Four strictly correlated electrons in a dot of 11 squares

In the continuous plane, the density ρ is constant on unit squares, listed with their lowest corners: A (1,0) 0.25, B (2,0) 0.25, C (3,0) 0.2, D (1,1) 0.4, E (2,1) 0.25, F (3,1) 0.25, G (0,2) 0.95, H (1,2) 0.55, J (2,2) 0.25, K (3,2) 0.25, L (1,3) 0.4. Pairs at distance d repel with w = 1/√(d² + 1). V is the least mean repulsion of any plan, a joint distribution of the 4 positions with density ρ.

Bounds on V are rounded outwards (lower ones down, upper ones up), and the constant κ is rounded up. Gaps come from the printed numbers.

With ∫rρ = (7.2, 8.1) and ∫r²ρ ≈ 37.367, the mean d² of a pair is at most (2/3)(37.367 − 117.45/4) ≈ 5.336, which would need a fixed centre of mass. As w is falling and convex in d², V ≥ 2.383.

A plan on cell centres becomes a continuous one, with the same distances, when all particles slide together across their cells. This one gives V ≤ 2.788:
probability | cells | d² | repulsion, rounded
0.05 | AEGL | 2, 5, 9, 5, 5, 2 | 0.5774 + 0.4082 + 0.3162 + 0.4082 + 0.4082 + 0.5774 = 2.6956
0.05 | AEHL | 2, 4, 9, 2, 5, 1 | 0.5774 + 0.4472 + 0.3162 + 0.5774 + 0.4082 + 0.7071 = 3.0335
0.15 | AGHK | 5, 4, 8, 1, 9, 4 | 0.4082 + 0.4472 + 0.3333 + 0.7071 + 0.3162 + 0.4472 = 2.6592
0.15 | BGHJ | 8, 5, 4, 1, 4, 1 | 0.3333 + 0.4082 + 0.4472 + 0.7071 + 0.4472 + 0.7071 = 3.0501
0.1 | BGHK | 8, 5, 5, 1, 9, 4 | 0.3333 + 0.4082 + 0.4082 + 0.7071 + 0.3162 + 0.4472 = 2.6202
0.1 | CDGJ | 5, 13, 5, 2, 2, 4 | 0.4082 + 0.2673 + 0.4082 + 0.5774 + 0.5774 + 0.4472 = 2.6857
0.1 | CEGH | 2, 13, 8, 5, 2, 1 | 0.5774 + 0.2673 + 0.3333 + 0.4082 + 0.5774 + 0.7071 = 2.8707
0.05 | DEGL | 1, 2, 4, 5, 5, 2 | 0.7071 + 0.5774 + 0.4472 + 0.4082 + 0.4082 + 0.5774 = 3.1255
0.25 | DFGL | 4, 2, 4, 10, 8, 2 | 0.4472 + 0.5774 + 0.4472 + 0.3015 + 0.3333 + 0.5774 = 2.6840

For a lower bound, take any plan and round each coordinate up or down at random, independently and without bias, to a mesh of spacing h. That adds a variance of h²/6 on average, so if w″ ≤ κ the repulsion rises by at most κh²/6 for each pair and axis, or 2κh² in all. Here w″ peaks at d² = 1.5, and κ = 0.203 suffices. Whatever the plan, each cell's weight goes equally to its corners, giving node occupations m. So for any potential u on the nodes, the rounded plan costs at least the mesh bound, Σmu + min(repulsion − Σu), minimized over all their configurations. For h = 1, with an optimal u rounded:
y = 0, x = 1, 2, 3, 4: m = 0.0625, 0.125, 0.1125, 0.05; u = 0.167, 0.229, 0.158, 0
y = 1, x = 1, 2, 3, 4: m = 0.1625, 0.2875, 0.2375, 0.1125; u = 0.501, 0.635, 0.43, 0.131
y = 2, x = 0, 1, 2, 3, 4: m = 0.2375, 0.475, 0.3625, 0.25, 0.125; u = 0.397, 0.8, 0.883, 0.572, 0.189
y = 3, x = 0, 1, 2, 3, 4: m = 0.2375, 0.475, 0.3, 0.125, 0.0625; u = 0.354, 0.687, 0.709, 0.439, 0.127
y = 4, x = 1, 2: m = 0.1, 0.1; u = 0.284, 0.307
Rounded down, Σmu is 2.1436 and the minimum is 0.3911, with particles at (3, 1), (0, 2), (2, 2) and (2, 4).

Finer meshes, with upper bounds from sliding plans across cells of side h (the best of which stands for V in gap/V), give
h | nodes | mesh bound | 2κh², rounded up | V ≥ | V ≤ | gap/V | time
1 | 20 | 2.534 | 0.406 | 2.128 | 2.788 | 25% | 0.02 s
1/2 | 61 | 2.617 | 0.102 | 2.515 | 2.679 | 6.2% | 0.4 s
1/3 | 124 | 2.632 | 0.046 | 2.586 | 2.663 | 2.9% | 4 s

Averages over the finest plan (uncertified):
one electron in | the others' centre | nearest neighbour
A, around (1.5, 0.5) | (1.8, 2.4) | 1.9
B, around (2.5, 0.5) | (1.5, 2.6) | 1.9
C, around (3.5, 0.5) | (1.4, 2.4) | 2.2
D, around (1.5, 1.5) | (2.0, 2.2) | 1.4
E, around (2.5, 1.5) | (1.5, 2.2) | 1.7
F, around (3.5, 1.5) | (1.2, 2.2) | 1.9
G, around (0.5, 2.5) | (2.2, 1.9) | 1.3
H, around (1.5, 2.5) | (1.9, 1.9) | 1.3
J, around (2.5, 2.5) | (1.6, 1.8) | 1.6
K, around (3.5, 2.5) | (1.3, 2.0) | 2.0
L, around (1.5, 3.5) | (1.8, 1.6) | 1.5